Lattice gas on the 1/5-depleted square lattice, with V₁, V₁′, V₂ and V₃

The infinite 1/5-depleted square lattice consists of the integer points (x, y) with x + 2y not divisible by 5, with metric R² = x² + y². Each site has an occupation n = 0 or 1, and H = Σ V nᵢnⱼ, counting each pair once, with couplings labelled by symmetry class.

class | R² | example | pairs per site
1 | 1 | (1,0) to (2,0) | 1
1′ | 1 | (0,1) to (1,1) | 1/2
2 | 2 | (1,0) to (0,1), ends share no class-1 neighbours | 1
3 | 4 | (1,0) to (3,0), a site at its midpoint | 1

Bound the least energy per site E₀ at each density θ from 0 to 1/2, for (V₁, V₁′, V₂, V₃) = (5, 4, 4, −2), (4, 1, 2, −1), (12, 3, −5, 7) and (3, 3, 1, 1).

With spatial averages θ = ⟨n⟩ and P = ⟨nᵢnⱼ⟩, the energy per site is E = V₁P₁ + (1/2)V₁′P₁′ + V₂P₂ + V₃P₃. An inequality that holds in every state of a small cluster can be averaged over all the cluster's symmetry images. That makes it a linear constraint on these moments in any configuration, periodic or not. Below, a, b, c, … are the values on a cluster's sites, in order, and brackets give the classes of their pairs. Coexisting domains of two structures attain the chord between their points (θ, E). Kanamori's method proves a chord to be E₀ by writing E minus the chord as a sum of nonnegative terms.

For (5, 4, 4, −2), E = 5P₁ + 2P₁′ + 4P₂ − 2P₃. A search of periodic cells suggests these structures, with moments (θ, P₁, P₁′, P₂, P₃):
I: the empty lattice; (0, 0, 0, 0, 0); E = 0
II: particles only at (0,−1), (0,1), (2,1), (0,3), with periods (4,−2), (2,4) (16-site cell); (1/4, 0, 0, 0, 1/4); E = −1/2
III: particles only where 2x − y ≡ 1, 4, 8, 12 mod 15 (12-site cell); (1/3, 0, 0, 0, 1/6); E = −1/3
IV: particles only where y ≡ 0 mod 2 (8-site cell); (1/2, 1/4, 1/4, 0, 1/2); E = 3/4

On the pair a (1,0), b (3,0) [in class 3], L₁ = ⟨b(1−a)⟩ = θ − P₃ ≥ 0.
Chord I–II is exact, as E + 2θ = 2L₁ + 5P₁ + 2P₁′ + 4P₂ ≥ 0.
On the 5-site cluster a (1,0), b (2,0), c (0,1), d (1,1), e (2,1), add these lines, whose means follow the arrows:
  e − (a + b + d) → −2θ
  ab + ad + be → 3P₁
  cd → P₁′
  2ac → 2P₂
  −2ce → −2P₃
  bd − ae → 0, in a further class 2′, with R² = 2
Over 2⁵ states the least sum is −1, so L₂ = 1 − 2θ + 3P₁ + P₁′ + 2P₂ − 2P₃ ≥ 0.
Chord II–III is exact, as E − (2θ − 1) = L₂ + 2P₁ + P₁′ + 2P₂ ≥ 0.
On (1,0), (0,1), (1,1) [ac in class 1; bc in 1′; ab in 2], the integer N = a+b+c has ⟨N⟩ = 3θ and ⟨N²⟩ = 3θ + 2P₁ + 2P₁′ + 2P₂, so (N−1)(N−2) ≥ 0 gives L₃ = 1 − 3θ + P₁ + P₁′ + P₂ ≥ 0.
On the sites of L₂, add:
  e − (a + b + d) → −2θ
  ab + ad + be + de → 4P₁
  2ac → 2P₂
  −2ce → −2P₃
  bd − ae → 0, in class 2′
Over 2⁵ states the least sum is −1, so L₄ = 1 − 2θ + 4P₁ + 2P₂ − 2P₃ ≥ 0.
Chord III–IV is exact, as E − ((13/2)θ − 5/2) = (1/2)L₂ + (3/2)L₃ + (1/2)L₄ + (1/2)P₂ ≥ 0.

So at chemical potential μ the ground state has θ = 1/4 for −2 < μ < 2 and θ = 1/3 for 2 < μ < 13/2. A linear program at fixed θ also bounds E₀, starting from the range that the one-site moment leaves each term alone (Fréchet's inequalities). The table gives its bound at the θ of II, III and IV as larger clusters are admitted, and the worst gap there, relative to the 3/2 by which IV beats a random arrangement with the same θ, which has E = 9/4.

θ | 1/4 | 1/3 | 1/2 | gap
each term alone (Fréchet) | −1/2 | −2/3 | −1 | 117%
plus L on ≤ 3 sites | −1/2 | −2/3 | 0 | 50%
plus L on ≤ 5 sites | −1/2 | −1/3 | 3/4 | 0

For (4, 1, 2, −1), E = 4P₁ + (1/2)P₁′ + 2P₂ − P₃. The candidates are:
I: θ = 0, E = 0
II: θ = 1/4, E = −1/4
III: θ = 1/3, E = −1/6
V: particles only where 2x − y ≡ 2, 3 mod 5 (4-site cell); (1/2, 0, 1/2, 0, 0); E = 1/4

Chord I–II is exact, as E + θ = L₁ + 4P₁ + (1/2)P₁′ + 2P₂ ≥ 0.
Chord II–III is exact, as E − (θ − 1/2) = (1/2)L₄ + 2P₁ + (1/2)P₁′ + P₂ ≥ 0.
Chord III–V is exact, as E − ((5/2)θ − 1) = (1/2)L₃ + (1/2)L₄ + (3/2)P₁ + (1/2)P₂ ≥ 0.
So θ = 1/4 for −1 < μ < 1 and θ = 1/3 for 1 < μ < 5/2. At θ = 1/2 the linear program's bound, with Fréchet's inequalities always kept, drops from 1/4 to 0 without L₃ and 0 without L₄. No other single L matters there.

For (12, 3, −5, 7), E = 12P₁ + (3/2)P₁′ − 5P₂ + 7P₃. The candidates are:
I: θ = 0, E = 0
VI: particles only at (0,−1), (−1,0), (1,0), (0,1), with periods (4,−2), (2,4) (16-site cell); (1/4, 0, 0, 1/4, 0); E = −5/4
VII: particles only where x + y ≡ 0 mod 3 (12-site cell); (1/3, 0, 0, 1/6, 0); E = −5/6
V: θ = 1/2, E = 3/4

On (1,0), (0,1) [in class 2], L₅ = ⟨a(1−b)⟩ = θ − P₂ ≥ 0.
Chord I–VI is exact, as E + 5θ = 5L₅ + 12P₁ + (3/2)P₁′ + 7P₃ ≥ 0.
On the sites of L₂, add:
  a − (b + d + e) → −2θ
  ab + ad + be + de → 4P₁
  −2ac → −2P₂
  2ce → 2P₃
  bd − ae → 0, in class 2′
Over 2⁵ states the least sum is −1, so L₆ = 1 − 2θ + 4P₁ − 2P₂ + 2P₃ ≥ 0.
Chord VI–VII is exact, as E − (5θ − 5/2) = (5/2)L₆ + 2P₁ + (3/2)P₁′ + 2P₃ ≥ 0.
On (1,0), (2,0), (3,0) [ab in 1; bc in 1′; ac in 3], (a+b+c−1)(a+b+c−2) ≥ 0 gives L₇ = 1 − 3θ + P₁ + P₁′ + P₃ ≥ 0.
Chord VII–V is exact, as E − ((19/2)θ − 4) = (5/2)L₆ + (3/2)L₇ + (1/2)P₁ + (1/2)P₃ ≥ 0.
So θ = 1/4 for −5 < μ < 5 and θ = 1/3 for 5 < μ < 19/2. At θ = 1/2 the linear program's bound drops from 3/4 to −7/4 without L₆ and 1/3 without L₇. No other single L matters there.

For (3, 3, 1, 1), E = 3P₁ + (3/2)P₁′ + P₂ + P₃. The candidates are:
I: θ = 0, E = 0
VIII: particles only where 2x − y ≡ 4 mod 5 (4-site cell); (1/4, 0, 0, 0, 0); E = 0
IX: particles only where 2x − y ≡ 1, 4, 7 mod 10 (8-site cell); (3/8, 0, 0, 1/8, 1/8); E = 1/4
V: θ = 1/2, E = 3/4

Chord I–VIII is exact, as E = 3P₁ + (3/2)P₁′ + P₂ + P₃ ≥ 0.
On a (0,−1), b (1,−1), c (1,0), d (−1,1), e (0,1), f (1,1), add:
  −(b + c + e + f) → −4θ
  ab + cf + de → 3P₁
  bc + ef → 2P₁′
  ac + ce → 2P₂
  bf + df → 2P₃
  be − ad → 0, in a further class 4, with R² = 5
Over 2⁶ states the least sum is −1, so L₈ = 1 − 4θ + 3P₁ + 2P₁′ + 2P₂ + 2P₃ ≥ 0.
Chord VIII–IX is exact, as E − (2θ − 1/2) = (1/2)L₈ + (3/2)P₁ + (1/2)P₁′ ≥ 0.
Chord IX–V is exact, as E − (4θ − 5/4) = (1/2)L₃ + (1/2)L₇ + (1/4)L₈ + (5/4)P₁ ≥ 0.
So θ = 1/4 for 0 < μ < 2 and θ = 3/8 for 2 < μ < 4.

The searches whose results were kept took 0.1 s, with candidate clusters and inequalities already listed.